Temple and Schur bounds for Fe₄ as a sulfide-bridged cubane

Sites 1, 3, 4 are Fe²⁺ (s = 2); site 2 is Fe³⁺ (s = 5/2). H = Σ J Sᵢ·Sⱼ over 6 bonds (model values, cm⁻¹):
J = 120 on 2–4
J = 110 on 1–2
J = 100 on 1–3, 1–4, 2–3, 3–4
Bound E(S), the lowest energy of total spin S, and find the ground state's spin.

Bounds are rounded outwards (lower ones down, upper ones up), and the terms of Schur's sum are rounded up. Errors and differences come from the printed numbers.

With S(…) summing spins, H is H₀ = 120 S₂·S₄ + 110 S₁·S(2,4) + 100 S(1,2,4)·S₃ plus V = −10 S₁·S₄. If S(2,4) and S(1,2,4) have spins a and b, H₀ has Kambe's levels ε = 5 a(a+1) + 5 b(b+1) + 50 S(S+1) − 1515. Also −10 S₁·S₄ ≥ −10×2×2 = −40.

By Weyl, a sector's nth level is at least its nth ε − 40; ρ is this bound for n = 2. Its first Kambe state has ⟨H⟩ = η ≥ E, where each bond of V adds J × projection factors × the dot product of the groups it joins. V's squared elements w to other states follow from 6j symbols, and only nonzero ones are listed. Temple gives E ≥ η − Σw/(ρ − η) if η < ρ. The Schur complement gives E ≥ L if L < ρ and Σ w/(ε − 40 − L) ≤ η − L.

S = 1/2, 9 multiplets: (a, b) = (1/2, 3/2) at ε = −1455, (3/2, 3/2) at −1440, (1/2, 5/2) at −1430, (5/2, 3/2) at −1415, …
  η = −1455 − 10×(−4/3)×(−3/2) = −1475, and ρ = −1480.
  To (3/2, 3/2) at −1440: w = 10²×7 = 700
  Temple fails, as η ≥ ρ.
  Schur: L = −1504.1 works, as 700/24.1 ≤ 29.05 ≤ 29.1. Weyl's −1495 is better.

S = 3/2, 15 multiplets: (a, b) = (3/2, 1/2) at ε = −1305, (1/2, 3/2) at −1305, (3/2, 3/2) at −1290, (5/2, 1/2) at −1280, …
  η = −1305 − 10×(2/15)×(−9/2) = −1299. The lowest ε is degenerate, so Weyl's E ≥ −1345 stands.

Diagonalization certifies −1489.5601 ≤ E(1/2) ≤ −1489.5600. Errors from that upper end, relative to η − E ≈ −1475 + 1489.56 = 14.56, with Schur and Ritz keeping the lowest Kambe states exactly:
  Weyl: ≥ −1495 (37%)
  1 state: ≥ −1504.1 (99.9%), ≤ −1475 (100%)
  2 to 3 states: ≥ −1491.7 (15%), ≤ −1488.3 (8.7%)
  5 states: ≥ −1489.584 (0.16%), ≤ −1489.539 (0.14%)
  8 states: ≥ −1489.5601 (<0.01%), ≤ −1489.5600 (<0.01%)
Second-order perturbation theory, −1475 − 700/15 ≈ −1521.7, is too low by 221% of η − E.

For other spins Weyl gives E(5/2) ≥ −1095 from (3/2, 1/2), E(7/2) ≥ −745 from (1/2, 3/2), E(9/2) ≥ −270 from (1/2, 5/2), and no less for the rest. So S = 1/2 is lowest, by between −1345 + 1489.56 = 144.56 and −1299 + 1489.5601 = 190.5601 cm⁻¹.